Cutting an acyclic C₁₃H₁₅ radical into fragments: lower bounds in the Hubbard model

The molecule is C₁₃H₁₅, with the SMILES [CH2]C(=C)C(=C)C(C=C)=CC(=C)C=C. Its 13 carbons, numbered in that order, have one π orbital each, and the 12 bonds are 1–2–3, 4–5, 6–7–8, 9–10–11, 12–13, 2–4, 4–6, 6–9 and 10–12. The Hamiltonian is H = −t Σ hᵢⱼ + U Σ nᵢ↑nᵢ↓, where hᵢⱼ = Σσ (c†ᵢσ cⱼσ + h.c.) hops along a bond. Here t = 1 and U = 2, so energies are in units of t.

We bound E₀, the lowest energy of this finite lattice model with 13 π electrons, using interacting pieces of at most six atoms.

Bounds are rounded outwards (lower ones down, upper ones up), unless marked “about”. Gaps and percentages come from the printed numbers.

From above, the best determinant found gives −9.058 and a matrix-product state of bond dimension 200 gives E₀ ≤ −9.955, with a hopping energy of −14.0. For a lower bound, put xᵢ = nᵢ − 1 and qᵢ = xᵢ²/2. Since Σxᵢ = 0, the on-site terms equal 2Σqᵢ. If H is cut into pieces, E₀ is at least the sum of their lowest eigenvalues, each taken over all electron numbers N and spins S (Anderson's bound).

Start with the bonds. Each term is shared equally among those of the 12 pieces that contain it. Like pieces share a row.

piece | how many | N, S | energy ≥
−h₁₂ + 2q₁ + (2/3)q₂ | 4 | 2, 0 | −1.44152
−h₂₄ + (2/3)(q₂ + q₄) | 2 | 2, 0 | −1.69426
−h₆₇ + (2/3)q₆ + q₇ | 4 | 2, 0 | −1.62628
−h₇₈ + q₇ + 2q₈ | 2 | 2, 0 | −1.38601

So E₀ ≥ −4×1.44152 − 2×1.69426 − 4×1.62628 − 2×1.38601 = −18.43174. The pieces' ground states disagree: ⟨q₂⟩ is 0.171 in {1, 2} but 0.209 in {2, 4} (the symmetry-averaged trial state has 0.184). Moving a little of a term to the piece where it contributes the higher energy raises the sum.

The next table tunes the shares, then adds a free-electron piece that spans the whole graph (its minimum is −Σ|one-electron levels|), and then lets overlapping pieces trade terms Sᵢ·Sⱼ, xᵢxⱼ and longer hops that cancel in the sum. A piece that lies inside a larger one is dropped.

pieces | how many | atoms in each | equal | tuned | free piece | trades | gap/hopping energy | seconds
bonds | 12 | 2 | −18.432 | −18.365 | −12.936 | −12.936 | 21% | 2.1
stars (an atom and its neighbours) | 7 | 3–4 | −11.400 | −10.467 | −10.467 | −10.453 | 3.6% | 2.5
connected triples | 15 | 3 | −13.047 | −12.020 | −11.384 | −11.357 | 10% | 4.1
connected sets of four | 20 | 4 | −13.131 | −10.467 | −10.467 | −10.371 | 3.0% | 12
bonds with all their neighbours | 6 | 5–6 | −11.439 | −10.296 | −10.296 | −10.170 | 1.5% | 14

For the bonds with all their neighbours, the three steps remove 77%, 0% and 8% of the equal shares' gap. Without the free piece, the tuned bonds do worse than simply dropping U, which gives about −15.06.

Here is a whole certificate on the bonds with all their neighbours, with the shares from the column “tuned” rounded. One piece is left with no terms. A piece's slack is its mean in the trial state less its bound.

piece | copies | N, S | energy ≥ | slack
−(h₁₂ + h₂₃) − 0.8h₂₄ − 0.55h₄₅ − 0.3h₄₆ + 2(q₁ + q₃) + 2.05q₂ + 1.2q₄ + q₅ − 0.1q₆ | 1 | 5, 1/2 or 7, 1/2 | −2.938 | 0.028
−0.2(h₂₄ + h₆₉) − 0.45h₄₅ − 0.4h₄₆ − 0.1h₆₇ − 0.05q₂ + 0.85q₄ + q₅ + 0.65q₆ | 1 | tie, 4 to 8 electrons | −1.142 | 0.060
−0.3h₄₆ − 0.9h₆₇ − 0.5h₆₉ − h₇₈ − 0.05q₄ + 1.5q₆ + 2(q₇ + q₈) + 0.45q₉ | 1 | 4, 0 or 6, 0 | −2.427 | 0.108
−0.3(h₆₉ + h₁₀,₁₂) − 0.8h₉,₁₀ − 0.7h₁₀,₁₁ − 0.05(q₆ + q₁₂) + 1.65q₉ + 1.3q₁₀ + 1.4q₁₁ | 1 | 5, 1/2 | −1.794 | 0.135
−0.2h₉,₁₀ − 0.3h₁₀,₁₁ − 0.7h₁₀,₁₂ − h₁₂,₁₃ − 0.1q₉ + 0.7q₁₀ + 0.6q₁₁ + 2.05q₁₂ + 2q₁₃ | 1 | 4, 0 or 6, 0 | −2.014 | 0.028

So E₀ ≥ −2.938 − 1.142 − 2.427 − 1.794 − 2.014 = −10.315. The slacks add up to 0.359, which is this certificate's gap up to rounding, and 38% of that lies in the piece on {6, 9, 10, 11, 12}. The best entry in the table of all the cuts gives −10.170 ≤ E₀ ≤ −9.955.